Sturmian bounds for H₈⁷⁺ as a bicapped trigonal antiprism

Nuclei 1–3 (charge 1) are at height z = 0.75, 0.9 from the z axis, at azimuths 0°, 120° and 240°; nuclei 4–6 (charge 1) are at height z = −0.75, 0.9 from the z axis, at azimuths 60°, 180° and 300°; nucleus 7 (charge 1) is at (0,0,2.55); nucleus 8 (charge 1) is at (0,0,−2.55). They are held fixed. An electron in ℝ³, at distances r₁, …, r₈ from them, has H = −½Δ − 1/r₁ − … − 1/r₈ in atomic units. We enclose its ground energy E.

Bounds are rounded outwards (lower ones down, upper ones up), and the ratios Mv/v up for E's lower bound and down for its upper one. Gaps and percentages of −E come from the printed bounds.

The point group D₃d makes the sites within {1–6} and {7,8} equivalent. The table gives the distances Rᵢⱼ, the potential of the other charges Zⱼ, and ⟨H⟩ (rounded up) in each nucleus's own 1s orbital. Distances, overlaps and matrices are shown rounded, but used unrounded.
site | to 1 | to 2 | to 3 | to 4 | to 5 | to 6 | to 7 | to 8 | Σ Zⱼ/Rᵢⱼ | 1s energy
1 | 0 | 1.56 | 1.56 | 1.75 | 2.34 | 1.75 | 2.01 | 3.42 | 3.64 | −3.86
7 | 2.01 | 2.01 | 2.01 | 3.42 | 3.42 | 3.42 | 0 | 5.1 | 2.56 | −2.97
Site 1 gives E ≤ −3.86, and merging all 8 units of charge gives E ≥ −32.

In the inner product of −½Δ + k²/2, k/rᵢ = Σₙ Pᵢₙ/n, where Pᵢₙ projects on the n² Sturmians of shell n about site i (hydrogen orbitals, all with exponent k). So H ≥ −k²/2 exactly when K = Σ ZᵢPᵢₙ/n is at most k (Birman–Schwinger). Past shell N, replacing 1/n by 1/(N+1) raises K and gives a lower bound on E, while replacing it by 0 gives an upper bound. As Σₙ Pᵢₙ = 1, either leaves a finite matrix.

For N = 1, K ≤ 4 + ½Σ ZᵢPᵢ₁, and that sum's nonzero eigenvalues are those of Mᵢⱼ = S(Rᵢⱼ)Zⱼ, with the overlap S(R) = (1+kR)e^(−kR). For a positive v, the top one lies between the least and greatest (Mv)ᵢ/vᵢ (Collatz–Wielandt). At k = 4.6, S(1.56) = 0.0063, S(1.75) = 0.0029, S(2.01) = 0.00098 and the rest are under 0.0005. With v = 1 the greatest ratio is 1.020. So K ≤ 4 + 1.020/2 ≤ 4.6, and E ≥ −10.58.
For the upper bound, K ≥ Σ ZᵢPᵢ₁. At k = 1.85, S(1.56) = 0.217, S(1.75) = 0.167, S(2.01) = 0.114, S(2.34) = 0.070, S(3.42) = 0.013 and S(5.1) = 0.00083. Here are M, with its columns summed over equivalent sites, and a v:
M | 1–6 | 7,8 | v | Mv/v
1 | 1.837 | 0.127 | 3 | 1.879
7 | 0.382 | 1.001 | 1 | 2.145
So K reaches 1.879 ≥ 1.85, and E ≤ −1.71125.

More shells, with k tuned, give these bounds in interval arithmetic. Only functions invariant under D₃d are needed, as the ground state is positive.
N | functions | tail 8/(N+1) | lower | upper | gap/(−E) | time
1 | 2 | 4 | −10.2 | −1.7 | 180% | 10 ms
2 | 7 | 8/3 | −5.94 | −2.89 | 64% | 10 ms
3 | 16 | 2 | −5.02 | −3.81 | 26% | 10 ms
4 | 31 | 8/5 | −4.83 | −4.31 | 11% | 10 ms
6 | 83 | 8/7 | −4.750 | −4.670 | 1.7% | 20 ms
8 | 174 | 8/9 | −4.740 | −4.720 | 0.42% | 40 ms
12 | 514 | 8/13 | −4.7352 | −4.7300 | 0.11% | 0.2 s
16 | 1137 | 8/17 | −4.7342 | −4.7318 | 0.051% | 1.4 s
19 | 1841 | 2/5 | −4.7339 | −4.7324 | 0.032% | 4.1 s
From N = 12 to 19 the gap falls like N^−2.7. The upper bound passes site 1's −3.86 by N = 4. An uncertified Ritz calculation in 380 Gaussians gives −4.7333.

A cut only misprices the weight beyond it. Here, uncertified, are the N = 19 trial state's weights ⟨Pᵢₙ⟩ in percent, the Gaussians' ⟨1/rᵢ⟩ = −∂E/∂Zᵢ, and the same derivative of the N = 2 lower bound.
site | n=1 | 2 | 3 | 4 | 5 | 6 | 7 | n>7 | ⟨1/rᵢ⟩ | at N=2
1 | 12.5 | 28.1 | 35.2 | 19.0 | 3.2 | 0.7 | 0.3 | 1.0 | 0.799 | 1.33
7 | 0.3 | 2.4 | 10.6 | 25.1 | 30.1 | 19.0 | 7.6 | 4.9 | 0.402 | 0.983
So ⟨−½Δ⟩ ≈ −4.733 + 6×0.799 + 2×0.402 ≈ 0.87. Cutting only some sites from 12 shells to 2 drops the lower bound from −4.736 to −5.219 for {7,8} (10% of −E) and −5.154 for {1–6} (8.8%).

Changing the charge of {1–6}, at N = 12:
charge | E
0.25 | [−1.4610, −1.4575]
0.5 | [−2.4425, −2.4406]
0.75 | [−3.5571, −3.5542]
1 | [−4.7352, −4.7300]
1.25 | [−5.9522, −5.9433]
1.5 | [−7.198, −7.183]
E is concave in it, with slope −6⟨1/r₁⟩. So the chords from 1 to 0.75 and 1.25 prove 0.78 ≤ ⟨1/r₁⟩ ≤ 0.815.